How much charge puts MgH¹²⁺'s 1sσ level at −78.125?

An electron in ℝ³ has H = −½Δ − λ(12/r_A + 1/r_B) in atomic units, with A and B fixed 0.4 apart. 1sσ is the lowest level with axial angular momentum 0. We enclose the coupling λ at which its energy is −78.125.

Bounds are rounded outwards (lower ones down, upper ones up), and the denominator ⟨P·WP⟩ is rounded down. Gaps come from the printed bounds.

Put ξ = (r_A+r_B)/0.4, η = (r_B−r_A)/0.4 and ψ = e^(−2.5ξ)P(ξ,η). Times 2r_Ar_B, the equation becomes LP = λWP, with W = 5.2ξ + 4.4η ≥ 0.8 and
LP = −(ξ²−1)(P_ξξ − 5P_ξ) − 2ξ(P_ξ − 2.5P) − (1−η²)(P_ηη − 6.25P) + 2ηP_η.
L is symmetric for the weight e^(−5ξ), under which ξ and η are independent, with ⟨ξ⟩ = 6/5, ⟨ξ²⟩ = 37/25, ⟨η²⟩ = 1/3, ⟨η⁴⟩ = 1/5, ⟨η⁶⟩ = 1/7, ⟨η⁸⟩ = 1/9, ⟨η¹⁰⟩ = 1/11 and ⟨η¹²⟩ = 1/13.

λ is the lowest eigenvalue of this problem, and Temple's bound needs a floor ρ under the second. The values of 1/λ are the eigenvalues of the attraction relative to −½Δ + 78.125. For one charge Z they are (2/25)Z times 1 (once), 1/2, 1/3, …, from hydrogen's levels at m = 0. By Weyl's inequality, the sum's second is at most A's second plus B's first. So 1/λ₂ ≤ (24/25)(1/2) + (2/25)(1), and ρ = 25/14 will do. Adding the two top ones already gives λ ≥ 25/26.

L acts as
L(1) = 6.25 + 5ξ − 6.25η²,
L(η) = 8.25η + 5ξη − 6.25η³,
L(η²) = −2 + 12.25η² + 5ξη² − 6.25η⁴,
L(η³) = −6η + 18.25η³ + 5ξη³ − 6.25η⁵,
L(η⁴) = −12η² + 26.25η⁴ + 5ξη⁴ − 6.25η⁶,
so P = 2 + 5η + 6η² + 5η³ + 2η⁴ has LP = 0.5 + 10ξ + 11.25η + 25ξη + 37η² + 30ξη² + 60η³ + 25ξη³ + 15η⁴ + 10ξη⁴ − 31.25η⁵ − 12.5η⁶ and WP = 10.4ξ + 8.8η + 26ξη + 22η² + 31.2ξη² + 26.4η³ + 26ξη³ + 22η⁴ + 10.4ξη⁴ + 8.8η⁵.
Then ⟨P·LP⟩/⟨P·WP⟩ ≈ 462.492/450.442, the mean, is between 1.0267 and 1.0268, so λ ≤ 1.0268. The residual f = LP − 1.03WP is
0.5 − 0.712ξ + 2.186η − 1.78ξη + 14.34η² − 2.136ξη² + 32.808η³ − 1.78ξη³ − 7.66η⁴ − 0.712ξη⁴ − 40.314η⁵ − 12.5η⁶.
Averaged over η, f² is about 20.27 − 13.13ξ + 5.903ξ², and its exact coefficients give ⟨f²⟩ ≤ 13.3. The variance is at most ⟨f²/W⟩/⟨P·WP⟩, and W ≥ 0.8 puts that under 13.3/(0.8×450.442) ≤ 0.0370. Temple's bound, mean − variance/(ρ − mean), is λ ≥ 1.0267 − 0.0370/(25/14 − 1.0268) ≥ 0.977.

Goerisch's device recovers what W ≥ 0.8 wastes: for any polynomial w, ⟨f²/W⟩ ≤ 2⟨fw⟩ − ⟨Ww²⟩ + ⟨(f−Ww)²⟩/0.8. From 16.7 at w = 0, the best w of degrees (0,1) in ξ and η gives 16.5 (λ ≥ 0.9784), (1,2) gives 10.5 (λ ≥ 0.9959), (1,4) gives 2.41 (λ ≥ 1.0196), (2,6) gives 1.57 (λ ≥ 1.0221) and (4,8) gives 1.56 (λ ≥ 1.0221).

At w = 0, dropping any term but the 2 from 2 + 5η + 6η² + 5η³ + 2η⁴ leaves only λ ≤ 1.15 without 5η, only λ ≤ 1.17 without 6η², [0.01, 1.09] without 5η³ and [0.80, 1.04] without 2η⁴.

Lehmann's method maximizes Temple's bound over all P of given degrees in ξ and η, still with ρ = 25/14. The small w has the same degrees as P, and the large w, which the gap refers to, one more in ξ and two more in η. Each row raises whichever degree turns out to help more.
degrees | λ ≥ (small w) | λ ≥ (large w) | λ ≤ | gap/λ | time
(0,0) | none | none | 1.630 | – | 3 ms
(0,1) | none | 0.872 | 1.177 | 30% | 5 ms
(0,2) | 0.901 | 0.996 | 1.054 | 5.7% | 8 ms
(0,3) | 1.000 | 1.017 | 1.029 | 1.2% | 10 ms
(0,4) | 1.0196 | 1.0230 | 1.0248 | 0.18% | 20 ms
(0,5) | 1.02330 | 1.02425 | 1.02448 | 0.022% | 20 ms
(0,6) | 1.023724 | 1.024381 | 1.024463 | 0.0080% | 30 ms
(1,6) | 1.024386 | 1.024414 | 1.024426 | 0.0012% | 90 ms
(1,7) | 1.0244069 | 1.0244223 | 1.0244247 | 0.00023% | 0.1 s

By scaling, charges 12 and 1 at the distance 0.4λ have the energy (−78.125)/λ². By the virial theorem, distance times energy falls as they part, so MgH¹²⁺ at 0.4 has 1sσ above (−78.125)/1.024422 ≥ −76.27.